Proving Temple's hypothesis for ¹A₁′, ³E′ and ¹E′ in Li₃⁷⁺ (equilateral triangle, R = 0.5 bohr)

Two electrons move in the continuum around fixed nuclei: Li(1), Li(2) and Li(3) form an equilateral triangle of side R, where R = 0.5. In atomic units Ĥ = h₁ + h₂ + 1/r₁₂, with h = −∇²/2 − 3/r_Li(1) − 3/r_Li(2) − 3/r_Li(3). Energies omit the nuclear repulsion, 3·9/0.5 = 54. The point group is D3h, with Li(1) at (0.29, 0, 0), Li(2) at (−0.14, 0.25, 0) and Li(3) at (−0.14, −0.25, 0). In each of the sectors ¹A₁′ (totally symmetric), ³E′ (transforming like x) and ¹E′, the levels are E₀ ≤ E₁ ≤ …, with each multiplet counted once. How much repulsion must a bound on E₁ keep for Temple's inequality to bound E₀?

Bounds are rounded outwards (lower ones and ρ down, upper ones up). Gaps and widths come from the printed numbers, and the gaps are rounded up.

For a normalized ψ of K symmetrized correlated Gaussians, λ = ⟨Ĥ⟩ is an upper bound and r = (Ĥ − λ)ψ is the residual. If λ < ρ ≤ E₁, then (Ĥ − E₀)(Ĥ − ρ) ≥ 0, which gives Temple's E₀ ≥ λ − ‖r‖²/(ρ − λ). Even with half its kinetic energy, h is certified to stay above −25. So with T the electrons' kinetic energy and any s > 0, Ĥ + c ≥ (T + s)/2 for c = 50 + s/2. Dividing the product by Ĥ + c discounts the residual's short wavelengths, and gives the weighted bound E₀ ≥ λ − μ(ρ + c)/(ρ − λ) for a certified μ ≥ 2⟨r|(T + s)⁻¹|r⟩. Both norms are rounded up far enough to cover the rounding of λ.

The states of h below −1.9 are counted by the eigenvalues above 1 of its Birman–Schwinger kernel. Expanding that in 1950 Sturmians, with a bound on the rest, shows that eigenvalue number 31 is at most 0.942, so there are only 30: 7×a₁′ + 6×e′ + 4×a₂″ + 3×e″ + a₂′. Gaussian orbitals |i⟩ approximate those, and 2×e′ + e″ + 2×a₁′ + a₂″ more, marked °, allow for correlation. Bounds on their residuals prove h ≥ Σ eᵢ|i⟩⟨i| − 1.9(1 − P), where P projects on all 39. These are the main ones used below, with their radius about the centre of charge and their e:

orbital | √⟨r²⟩ | e
1a₁′ | 0.405 | −18.363
1e′ | 0.619 | −10.347
2a₁′ | 1.09 | −6.598
2e′ | 1.2 | −4.779
3e′ | 1.5 | −4.389
3a₁′ | 1.3 | −4.351
4a₁′ | 2.1 | −3.355
4e′ | 2.4 | −2.645
7a₁′ | 3.5 | −2.025
7e′° | 1.2 | −0.784
8e′° | 1.3 | −0.470
9a₁′° | 1.5 | 0.230

Without repulsion a configuration has its bare energy, the sum of its e. A state with an electron outside P is only known to lie above −18.363 − 1.9 = −20.263, a ceiling on every bound from these orbitals. Bazley's projection restores part of the repulsion: by Cauchy–Schwarz, 1/r₁₂ is at least the operator that is (Q r₁₂ Q)⁻¹ on a set Q of configurations and 0 elsewhere, so that replacement lowers every level. A bound is set either by an eigenvalue of the matrix inside Q or by something left outside. Q starts from the lowest two configurations. Each later step adds the lowest one outside if that holds the bound down, and otherwise the one that gains most at that step. The first few give a certificate: with their bare energies D on a diagonal and a rounded matrix M ≥ Q r₁₂ Q, completing squares in D + M⁻¹ − x leaves as many negative ones as there are eigenvalues below x. That is done with the exact M⁻¹ and shown rounded, without terms under 0.0005, and rounding M and x can leave it a little below the table's row for the same configurations. The conclusions use each table's last row, and not these short certificates. Each table also shows how far below λ the two bounds on E₀ fall with that ρ, rounded up.

¹A₁′ has 9·10/2 (a₁′⊗a₁′) + 8·9/2 (e′⊗e′) + 5·6/2 (a₂″⊗a₂″) + 4·5/2 (e″⊗e″) + 1·2/2 (a₂′⊗a₂′) = 107 configurations. With K = 128 (63 s), λ = −34.33402479, ‖r‖² = 0.661, s = 10, c = 55 and μ = 2.15×10⁻⁶.

added to Q | its bare energy | ρ set by | ρ | ρ − λ | Temple gap | weighted gap
nothing |  | 1a₁′ 2a₁′ | −24.961 | 9.37302479 | 0.0706 | 0.00000690
(1a₁′)² | −18.363 − 18.363 = −36.726 | 1a₁′ 2a₁′ | −24.961 | 9.37302479 | 0.0706 | 0.00000690
1a₁′ 2a₁′ | −18.363 − 6.598 = −24.961 | Q's matrix | −23.993 | 10.34102479 | 0.0640 | 0.00000645
1a₁′ 4a₁′ | −18.363 − 3.355 = −21.718 | Q's matrix | −23.956 | 10.37802479 | 0.0637 | 0.00000644
1a₁′ 9a₁′° | −18.363 + 0.230 = −18.133 | Q's matrix | −23.915 | 10.41902479 | 0.0635 | 0.00000642
1a₁′ 7a₁′ | −18.363 − 2.025 = −20.388 | Q's matrix | −23.878 | 10.45602479 | 0.0633 | 0.00000640
(1e′)² | −10.347 − 10.347 = −20.694 | Q's matrix | −23.869 | 10.46502479 | 0.0632 | 0.00000640
all 107 |  | Q's matrix | −23.803 | 10.53102479 | 0.0628 | 0.00000637

Dropping the repulsion already gives ρ > λ. For the first three, with x = −23.958:

rows of M | rows of M⁻¹, to four decimals | diagonal of D + M⁻¹ − x
0.525  −0.137  −0.055 | 1.9871  0.2782  0.0932 | −10.7809
−0.137  1.076  −0.291 | 0.2782  1.0056  0.1508 | 0.0026
−0.055  −0.291  2.042 | 0.0932  0.1508  0.5137 | 2.7537

The quadratic form is about −10.781(v₁ − 0.026v₂ − 0.009v₃)² + 2.755(v₃ + 0.056v₂)² + 0.0012v₂². Outside Q nothing is below 1a₁′ 3a₁′ at −22.714, so E₁ ≥ −23.958, against the table's −23.956.

³E′ has 9·8 (a₁′⊗e′) + 8·7/2 (e′⊗e′) + 8·1 (e′⊗a₂′) + 5·4 (a₂″⊗e″) + 4·3/2 (e″⊗e″) = 134 configurations. With K = 128 (62 s), λ = −27.221792, ‖r‖² = 1.36, s = 10, c = 55 and μ = 2.99×10⁻⁵.

added to Q | its bare energy | ρ set by | ρ | ρ − λ | Temple gap | weighted gap
nothing |  | 1a₁′ 2e′ | −23.142 | 4.079792 | 0.334 | 0.000234
1a₁′ 1e′ | −18.363 − 10.347 = −28.710 | 1a₁′ 2e′ | −23.142 | 4.079792 | 0.334 | 0.000234
1a₁′ 2e′ | −18.363 − 4.779 = −23.142 | 1a₁′ 3e′ | −22.752 | 4.469792 | 0.305 | 0.000216
1a₁′ 3e′ | −18.363 − 4.389 = −22.752 | Q's matrix | −22.311 | 4.910792 | 0.277 | 0.000200
1a₁′ 4e′ | −18.363 − 2.645 = −21.008 | Q's matrix | −22.283 | 4.938792 | 0.276 | 0.000199
1a₁′ 7e′° | −18.363 − 0.784 = −19.147 | Q's matrix | −22.258 | 4.963792 | 0.274 | 0.000198
1a₁′ 8e′° | −18.363 − 0.470 = −18.833 | Q's matrix | −22.247 | 4.974792 | 0.274 | 0.000197
all 134 |  | Q's matrix | −22.225 | 4.996792 | 0.273 | 0.000197

Dropping the repulsion already gives ρ > λ. For the first three, with x = −22.312:

rows of M | rows of M⁻¹, to four decimals | diagonal of D + M⁻¹ − x
0.767  −0.072  −0.126 | 1.3286  0.0702  0.1111 | −5.0694
−0.072  1.204  0.100 | 0.0702  0.8391  −0.0520 | 0.0091
−0.126  0.100  1.443 | 0.1111  −0.0520  0.7063 | 0.2663

The quadratic form is about −5.069(v₁ − 0.014v₂ − 0.022v₃)² + 0.269(v₃ − 0.188v₂)² + 0.0006v₂². Outside Q nothing is below 1a₁′ 4e′ at −21.008, so E₁ ≥ −22.312, against the table's −22.311.

¹E′ has 9·8 (a₁′⊗e′) + 8·9/2 (e′⊗e′) + 8·1 (e′⊗a₂′) + 5·4 (a₂″⊗e″) + 4·5/2 (e″⊗e″) = 146 configurations. With K = 128 (59 s), λ = −26.558080, ‖r‖² = 1.46, s = 10, c = 55 and μ = 5.99×10⁻⁵.

added to Q | its bare energy | ρ set by | ρ | ρ − λ | Temple gap | weighted gap
nothing |  | 1a₁′ 2e′ | −23.142 | 3.416080 | 0.428 | 0.000559
1a₁′ 1e′ | −18.363 − 10.347 = −28.710 | 1a₁′ 2e′ | −23.142 | 3.416080 | 0.428 | 0.000559
1a₁′ 2e′ | −18.363 − 4.779 = −23.142 | 1a₁′ 3e′ | −22.752 | 3.806080 | 0.384 | 0.000508
1a₁′ 3e′ | −18.363 − 4.389 = −22.752 | Q's matrix | −22.298 | 4.260080 | 0.343 | 0.000460
1a₁′ 4e′ | −18.363 − 2.645 = −21.008 | Q's matrix | −22.268 | 4.290080 | 0.341 | 0.000458
1a₁′ 7e′° | −18.363 − 0.784 = −19.147 | Q's matrix | −22.239 | 4.319080 | 0.339 | 0.000455
1a₁′ 8e′° | −18.363 − 0.470 = −18.833 | Q's matrix | −22.224 | 4.334080 | 0.337 | 0.000453
all 146 |  | Q's matrix | −22.191 | 4.367080 | 0.335 | 0.000451

Dropping the repulsion already gives ρ > λ. For the first three, with x = −22.3:

rows of M | rows of M⁻¹, to four decimals | diagonal of D + M⁻¹ − x
0.590  −0.085  −0.160 | 1.7620  0.1095  0.1890 | −4.6480
−0.085  1.197  0.099 | 0.1095  0.8470  −0.0463 | 0.0050
−0.160  0.099  1.434 | 0.1890  −0.0463  0.7216 | 0.2696

The quadratic form is about −4.648(v₁ − 0.024v₂ − 0.041v₃)² + 0.277(v₃ − 0.151v₂)² + 0.0013v₂². Outside Q nothing is below 1a₁′ 4e′ at −21.008, so E₁ ≥ −22.3, against the table's −22.298.

Below, E₀ is enclosed by λ and the smallest gap. Separate Ritz calculations bound E₁ from above. The width of E₀'s enclosure is given relative to the ionization energy (the ion's ground energy, from a separate trial function, less this level's upper bound: −18.361 + 34.334 = 15.973 for ¹A₁′, −18.361 + 27.221 = 8.860 for ³E′, −18.361 + 26.558 = 8.197 for ¹E′).

sector | leading configurations of E₀ → E₁ (uncertified) | E₀ | width | E₁ | E₁ − E₀
¹A₁′ | (1a₁′)² (over 99%) → 1a₁′ 2a₁′ (98%) | [−34.33403116, −34.33402479] | 0.000040% | [−23.803, −23.741] | [10.531, 10.594]
³E′ | 1a₁′ 1e′ (over 99%) → 1a₁′ 2e′ (93%) | [−27.221989, −27.221792] | 0.0022% | [−22.225, −22.188] | [4.996, 5.034]
¹E′ | 1a₁′ 1e′ (98%) → 1a₁′ 2e′ (96%) | [−26.558531, −26.558080] | 0.0055% | [−22.191, −22.135] | [4.367, 4.424]

The second Ritz value of ψ's Gaussians, −23.652 in ¹A₁′, −22.006 in ³E′ and −21.976 in ¹E′, is above E₁ and would be a false ρ. The lowest triplet is ³E′, as the same methods give ³A₂″ ≥ −25.147, ³A₁′ ≥ −23.947, ³E″ ≥ −21.888 and at least −20.426 in every other sector.